Bounds on the Coulomb energies of Ar¹⁶⁺ in its 1¹S state

Ar¹⁶⁺ has H = −½∇₁² − ½∇₂² − 18/r₁ − 18/r₂ + 1/r₁₂, in atomic units, in the continuum, with a fixed nucleus. ψ is its lowest ¹S state, 1¹S. Enclose ⟨1/r₁ + 1/r₂⟩ and ⟨1/r₁₂⟩, using Hylleraas trial functions φ: exponentials times polynomials in r₁, r₂ and r₁₂, integrated in interval arithmetic. Bounds are rounded outwards. Widths are taken from the printed bounds; other table entries, intermediate steps and diagnostics use unrounded values.

Temple's L is rounded down. The table's values of τ are rounded up.

Dropping the repulsion lowers every level, so the second ¹S level of Ar¹⁶⁺ is above the bare 1s2s energy, β = −162(1 + 1/4) = −405/2 = −202.5. The 252-term function has the energy U = −312.907186054 and variance 0.000972, so Temple gives L = U − 0.000972/110.4 ≈ −312.90719486.

φ = exp(−ζ(r₁ + r₂)), with ζ = 283/16, has E = −ζ² ≈ −312.847656, so by Eckart its angle to the 1¹S state has tan θ ≤ τ = √((E − L)/(β − E)) = √(0.059539/110.35) ≈ 0.02323. Expanding ⟨ψ|A|φ⟩ about either state shows that their means differ by at most τ(Δ + Δ_ψ), with Δ and Δ_ψ the standard deviations of A in φ and ψ. For A ≥ 0, Cauchy–Schwarz also gives Weinhold's ⟨A⟩ ≥ (a − τΔ)²/(a(1 + τ²)). By the virial theorem, ψ's kinetic energy is ⟨T⟩ ≤ −L = 312.91.

For A = 1/r₁ + 1/r₂, φ has the mean a = 2ζ ≈ 35.38 and mean square 6ζ² ≈ 1877, so Δ = 25.01. Hardy's inequality gives A² ≤ 16T, so with the lower bound found next Δ_ψ² ≤ 5007 − 34.20², and ⟨A⟩ ≤ 35.38 + 0.02323×(25.01 + 61.94) ≈ 37.40. From below, ⟨A⟩ ≥ (35.38 − 0.02323×25.01)²/(35.38×1.0005) > 34.20.

For A = 1/r₁₂, φ has the mean a = 5ζ/8 ≈ 11.05 and mean square 2ζ²/3 ≈ 208.6, so Δ = 9.293. Hardy's inequality gives A² ≤ 4T, so with the lower bound found next Δ_ψ² ≤ 1252 − 10.62², and ⟨A⟩ ≤ 11.05 + 0.02323×(9.293 + 33.75) < 12.06. From below, ⟨A⟩ ≥ (11.05 − 0.02323×9.293)²/(11.05×1.0005) ≈ 10.6.

Each row takes the same L, and all terms up to a total degree, with the exponents (18, 18) from degree 1 and (21.5, 21.5) from degree 6. The coefficients minimize E, but at degree 1 they are then rounded to two digits:
degree | terms | seconds | E − L | τ | ⟨1/r₁ + 1/r₂⟩ in φ | in ψ | ⟨1/r₁₂⟩ in φ | in ψ
0 | 1 | 0.63 (mostly shared set-up) | 0.0595 | 0.0233 | 35.38 | [34.2, 37.4] | 11.05 | [10.6, 12.1]
1 | 3 | 0.079 | 0.0114 | 0.0102 | 35.37 | [34.8, 36.3] | 10.96 | [10.77, 11.40]
2 | 7 | 0.080 | 0.000883 | 0.00283 | 35.37 | [35.23, 35.62] | 10.94 | [10.88, 11.06]
3 | 13 | 0.16 | 0.000200 | 0.00135 | 35.37 | [35.30, 35.50] | 10.94 | [10.911, 10.995]
4 | 22 | 0.23 | 5.99×10⁻⁵ | 0.000737 | 35.375 | [35.33, 35.44] | 10.936 | [10.922, 10.968]
6 | 50 | 1.2 | 1.03×10⁻⁵ | 0.000306 | 35.375 | [35.359, 35.402] | 10.936 | [10.930, 10.950]
8 | 95 | 2.5 | 9.06×10⁻⁶ | 0.000287 | 35.375 | [35.360, 35.400] | 10.936 | [10.930, 10.949]
12 | 252 | 16 | 8.80×10⁻⁶ | 0.000283 | 35.375 | [35.360, 35.400] | 10.936 | [10.930, 10.949]

The last intervals are 0.11% and 0.17% of their middles wide. From degree 6 on, most of E − L is Temple's own gap U − L, so that only a better L would help much. The largest function's spreads are 25.1 and 9.15, against the bounds on Δ_ψ of 61.3 and 33.7. What follows uses the last row. The virial theorem also ties the two: 18⟨1/r₁ + 1/r₂⟩ = ⟨1/r₁₂⟩ − 2E₀. That puts ⟨1/r₁ + 1/r₂⟩, which is −dE₀/dZ, in [35.3746, 35.3758], 33 times narrower than the direct interval.